Quantum Max Cut on a graph with 7 vertices and 14 edges

On 7 qubits, hᵢⱼ = (1 − SWAPᵢⱼ)/2 projects on a singlet. Bound the top eigenvalue λ of Σ hᵢⱼ over the 14 edges 1–2, 1–3, 1–4, 2–3, 2–5, 3–4, 3–5, 3–6, 3–7, 4–5, 4–7, 5–6, 5–7, 6–7.

Bounds are rounded outwards (lower ones down, upper ones up). Percentages come from the printed bounds, and the share of λ that the matching achieves is rounded down.

Any state's score bounds λ from below. A maximum cut, {1,3,5,7} | {2,4,6}, misses 1–3, 3–5, 3–7, 5–7, and scores 10/2 as a product state. Singlets on the matching 1–4, 3–7, 5–6 leave 1/4 on the other edges, and score 3 + 11/4 = 5.75.

From above, a star of d edges has Σh ≤ (d+1)/2, so the positive parts of 2⟨h⟩ − 1 form a fractional matching. Its dual, yᵢ + yⱼ ≥ 1 with y = 1/2 on every vertex, gives λ ≤ (14 + 3.5)/2 = 8.75.

Squares of Hermitian operators are nonnegative, and expand by h² = h and {hᵢⱼ, hᵢₖ} = (hᵢⱼ + hᵢₖ − hⱼₖ)/2.
  (7 − 4(h₁₂ + h₁₃ + h₁₄))² = 49 − 24(h₁₂ + h₁₃ + h₁₄) − 8(h₂₃ + h₂₄ + h₃₄), weight 1
  (5 − 3(h₁₂ + h₂₅) − 2h₂₃)² = 25 − 13.5(h₁₂ + h₂₅) − 10h₂₃ − 3(h₁₃ + h₃₅) − 4.5h₁₅, weight 12
  (7 − 4(h₁₄ + h₄₇) − 3h₃₄ − 2h₄₅)² = 49 − 22(h₁₄ + h₄₇) − 18h₃₄ − 13h₄₅ − 6(h₁₃ + h₃₇) − 4(h₁₅ + h₅₇) − 8h₁₇ − 3h₃₅, weight 11
  (6 − 2(h₂₅ + h₄₅) − 3(h₃₅ + h₅₆ + h₅₇))² = 36 − 9(h₂₅ + h₄₅) − 12(h₃₅ + h₅₆ + h₅₇) − 3(h₂₃ + h₂₆ + h₂₇ + h₃₄ + h₄₆ + h₄₇) − 2h₂₄ − 4.5(h₃₆ + h₃₇ + h₆₇), weight 18
  (5 − 3(h₃₆ + h₅₆ + h₆₇))² = 25 − 12(h₃₆ + h₅₆ + h₆₇) − 4.5(h₃₅ + h₃₇ + h₅₇), weight 9
  (3 − 2(h₁₂ + h₁₃ + h₂₃))² = 9 − 6(h₁₂ + h₁₃ + h₂₃), weight 23
  (3 − 2(h₁₃ + h₁₄ + h₃₄))² = 9 − 6(h₁₃ + h₁₄ + h₃₄), weight 10
  (3 − 2(h₃₆ + h₃₇ + h₆₇))² = 9 − 6(h₃₆ + h₃₇ + h₆₇), weight 23
  (3 − 2(h₄₅ + h₄₇ + h₅₇))² = 9 − 6(h₄₅ + h₄₇ + h₅₇), weight 4
The weighted sum is ≥ 0, with constant 49 + 12×25 + 11×49 + 18×36 + 9×25 + 23×9 + 10×9 + 23×9 + 4×9 = 2301. Dropping non-edges, each coefficient of −h should reach 324:
  1–2: 24 + 12×13.5 + 23×6 = 324
  1–3: 24 + 12×3 + 11×6 + 23×6 + 10×6 = 324
  1–4: 24 + 11×22 + 10×6 = 326
  2–3: 8 + 12×10 + 18×3 + 23×6 = 320, short by 4
  2–5: 12×13.5 + 18×9 = 324
  3–4: 8 + 11×18 + 18×3 + 10×6 = 320, short by 4
  3–5: 12×3 + 11×3 + 18×12 + 9×4.5 = 325.5
  3–6: 18×4.5 + 9×12 + 23×6 = 327
  3–7: 11×6 + 18×4.5 + 9×4.5 + 23×6 = 325.5
  4–5: 11×13 + 18×9 + 4×6 = 329
  4–7: 11×22 + 18×3 + 4×6 = 320, short by 4
  5–6: 18×12 + 9×12 = 324
  5–7: 11×4 + 18×12 + 9×4.5 + 4×6 = 324.5
  6–7: 18×4.5 + 9×12 + 23×6 = 327
Since h ≤ 1, λ ≤ (2301 + 12)/324 < 7.1389.

Diagonalization certifies 6.62443 ≤ λ ≤ 6.62444. Measured from the lower end, the stars are 32% off and these squares 7.8%. At level k of a hierarchy, a semidefinite program finds the best sum of squares of degree-k polynomials in Paulis or swaps:
  Pauli level 1 (21 moments): λ ≤ 8.6096, 30% off
  swap level 1 (126 moments): λ ≤ 6.7561, 2.0% off
  Pauli level 2 (126 moments): λ ≤ 6.7306, 1.6% off
  swap level 2 (231 moments, 1 s): λ ≤ 6.62444, <0.001% off

Uncertified ⟨h⟩ at swap level 1 (in brackets, the top eigenstate): 0.62 (0.51) on 1–2, 0.35 (0.39) on 1–3, 0.68 (0.70) on 1–4, 0.44 (0.48) on 2–3, 0.70 (0.70) on 2–5, 0.35 (0.32) on 3–4, 0.21 (0.17) on 3–5, 0.54 (0.53) on 3–6, 0.43 (0.61) on 3–7, 0.51 (0.54) on 4–5, 0.59 (0.52) on 4–7, 0.60 (0.69) on 5–6, 0.24 (0.17) on 5–7, 0.48 (0.29) on 6–7. The relaxation puts 7.714 on the 21 pairs within {1…7}, where a total spin ≥ 1/2 allows (7 − 1)(7 + 3)/8 = 7.5. That constraint alone gives 6.6753, closing 61% of the gap.

Total spin 7/2 scores 0. For each lower total spin S, the top eigenvalue, and its bound from swap level 1 with ⟨hS²⟩ = S(S+1)⟨h⟩ imposed:
  S = 5/2, irrep [6,1], dimension 7 − 1 = 6: 3.5; bound 3.501
  S = 3/2, irrep [5,2], dimension 21 − 7 = 14: x/2 ≈ 5.639, where x⁴ − 37x³ + 508x² − 3066x + 6862 = 0; bound 5.640
  S = 1/2, irrep [4,3], dimension 35 − 21 = 14: 6.624; bound 6.661
Only S = 1/2 has a bound reaching λ.

By the printed squares alone, the matching achieves 5.75/7.1389 ≥ 80.5% of λ.